Free energy of the Ising model with couplings of both signs on the square lattice with two types of bond

The infinite square lattice has sites A and B in each cell (x,y). With a bare letter meaning cell 0, the bonds of type 1 are the translates of A–A(0,1) and A–B; those of type 2 are the translates of A–B(−1,0) and B–B(0,1). Each site has a spin + or −, and δᵢⱼ is 1 for equal spins and 0 otherwise. The Boltzmann weight has a factor (1/6)^δᵢⱼ for each bond of type 1 and (3/2)^δᵢⱼ for each bond of type 2. Up to a shift of the energy's zero, that is H = −ΣJσᵢσⱼ with βJ₁ = −0.896 and βJ₂ = 0.203. Z sums these weights on a box of N sites with free boundaries. Bound p = lim (ln Z)/N, which is −βf per site.

Bounds are rounded outwards (lower ones down, upper ones up). Gaps and percentages come from the printed numbers.

Label sublattices by x + y mod 2, and give the states +, − independent probabilities (1/104, 103/104) on A₀; (103/104, 1/104) on A₁; (5/6, 1/6) on B₀; (1/6, 5/6) on B₁. By Gibbs–Bogoliubov, p is at least any state's entropy plus its mean log weight, here 0.25239 + 0.09606 ln(1/6) + 0.55235 ln(3/2), so p ≥ 0.3042.

Order the sites by y, then x, then letter, and write the weight as a product of one factor W per site, which depends on that site and on a few earlier ones, its shield. Summing over the last site turns its W into a number R(shield), and so on backwards, so each site multiplies Z by between min R and max R. Moving a positive factor from some sites in one W to their translates in another leaves p unchanged, and can make R more even. Each site is numbered 0, and its shield 1, 2, … is the first k of its list.
A: B(−1,0), A(0,−1), B(0,−1), A(1,−1), A(−1,0), B(1,−1), A(2,−1), B(−2,0), A(−2,0), B(2,−1), A(3,−1), B(−3,0)
B: A, B(0,−1), A(1,−1), B(1,−1), A(2,−1), B(−1,0), A(−1,0), B(2,−1), A(3,−1), B(−2,0), A(−2,0), B(3,−1)
Shield states are listed up to reversing all spins.

With nothing moved, only the sites that interact with site 0 matter.
A: W = (1/6)^δ₀₂ · (3/2)^δ₀₁, so R(++) = 1/4 + 1 = 5/4, R(+−) = 3/2 + 1/6 = 5/3.
B: W = (1/6)^δ₀₁ · (3/2)^δ₀₂, so R(++) = 1/4 + 1 = 5/4, R(+−) = 1/6 + 3/2 = 5/3.
Hence 5/4 × 5/4 ≤ e^(2p) ≤ 5/3 × 5/3, and 0.223 ≤ p ≤ 0.511.

At k = 3, move factors from 1,2 of A to 0,3 of B; 2,3 of A to 1,0 of B; 1,2 of B to 0,3 of A and 2,3 of B to 1,0 of A.
A: W = (1/6)^δ₀₂ · (3/2)^δ₀₁ · (9/7)^(−δ₀₃ + δ₁₂) · (5/6)^δ₂₃ · (26/27)^δ₀₁, so R(+++) = 0.201 + 1.071 = 1.272, R(++−) = 0.310 + 1 = 1.310, R(+−+) = 1.123 + 0.167 = 1.290, R(+−−) = 1.204 + 0.108 = 1.312.
B: W = (1/6)^δ₀₁ · (3/2)^δ₀₂ · (7/9)^(δ₀₃ − δ₁₂) · (6/5)^δ₀₁ · (27/26)^δ₂₃, so R(+++) = 0.312 + 1.335 = 1.647, R(++−) = 0.386 + 1 = 1.386, R(+−+) = 0.156 + 1.500 = 1.656, R(+−−) = 0.2077 + 1.2115 ≈ 1.419.
Hence, rounding outwards, 1.272 × 1.385 ≤ e^(2p) ≤ 1.312 × 1.656, and 0.283 ≤ p ≤ 0.388.

At k = 4, move factors from 3,4 of A to 1,0 of A; 1,2 of A to 0,3 of B; 2,3 of A to 1,0 of B; 1,2 of B to 0,3 of A; 1,3 of B to 0,4 of A and 2,3 of B to 1,0 of A.
A: W = (1/6)^δ₀₂ · (3/2)^δ₀₁ · (28/29)^(δ₀₁ − δ₃₄) · (16/13)^δ₁₂ · (5/6)^δ₂₃ · (10/13)^δ₀₃ · (8/7)^δ₀₄ · (37/38)^δ₀₁, so R(++++) = 1.282, R(+++−) = 1.358, R(++−+) = 1.277, R(++−−) = 1.420, R(+−++) = 1.284 + 0.173 = 1.457, R(+−+−) = 1.085 + 0.190 = 1.275, R(+−−+) = 1.450, R(+−−−) = 1.344.
B: W = (1/6)^δ₀₁ · (3/2)^δ₀₂ · (13/16)^δ₀₃ · (6/5)^δ₀₁ · (13/10)^δ₁₂ · (7/8)^δ₁₃ · (38/37)^δ₂₃, so R(++++) = R(+++−) = 0.285 + 1.168 = 1.453, R(++−+) = R(++−−) = 0.390 + 1.056 = 1.446, R(+−++) = R(+−+−) = 0.142 + 1.313 = 1.455, R(+−−+) = R(+−−−) = 0.205 + 1.252 = 1.457.
Hence, rounding outwards, 1.275 × 1.446 ≤ e^(2p) ≤ 1.457 × 1.458, and 0.305 ≤ p ≤ 0.377.

Next, arbitrary moved factors are optimized for each side separately, the lower one by a local search. The upper bound is then the Markov entropy decomposition, which replaces the entropy per site by that of a site given its shield. Gaps are relative to Δ = p, the gain over uniformly random states, which is 0.346 at the midpoint of the best bounds.
k | shield states | p ≥ | p ≤ | gap/Δ | time
2 | 4 | 0.223 | 0.511 | 83% | 0.06 s
3 | 8 | 0.302 | 0.378 | 22% | 0.06 s
4 | 16 | 0.325 | 0.365 | 12% | 0.07 s
5 | 32 | 0.338 | 0.354 | 4.6% | 0.07 s
6 | 64 | 0.338 | 0.354 | 4.6% | 0.09 s
8 | 256 | 0.3420 | 0.3502 | 2.4% | 0.2 s
10 | 1,024 | 0.3441 | 0.3484 | 1.2% | 0.7 s
12 | 4,096 | 0.3451 | 0.3476 | 0.72% | 20 s

Adding B(0,−1) for A and A(1,−1) for B at k = 3 divides the gap by 3.8, while adding B(1,−1) for A and B(−1,0) for B at k = 6 doesn't change it to the digits shown. The table's lower bounds first beat the product state's at k = 4. The Bethe approximation, 0.3773, lies 8.6% of Δ above the best upper bound. At k = 8, the upper bound is 0.511 with nothing moved, no better with one-site factors, 0.3512 with pairs, no better with triples and 0.3502 with four-site factors, as with all factors.

The local distribution that attains the k = 12 upper bound has, uncertified, ⟨δᵢⱼ⟩ = 0.164 on type 1 and ⟨δᵢⱼ⟩ = 0.532 on type 2, against 0.096 and 0.552 in the product state. With the weight (3/2)^(δᵢⱼ) changed to w^(δᵢⱼ), the bounds on p are these.
w | product state ≥ | k = 8 ≥ | k = 8 ≤
8/7 | 0.154 | 0.2114 | 0.2126
5/4 | 0.203 | 0.2526 | 0.2556
4/3 | 0.239 | 0.2834 | 0.2882
3/2 | 0.304 | 0.3420 | 0.3502
5/3 | 0.362 | 0.396 | 0.409
2 | 0.463 | 0.496 | 0.513
3 | 0.689 | 0.739 | 0.761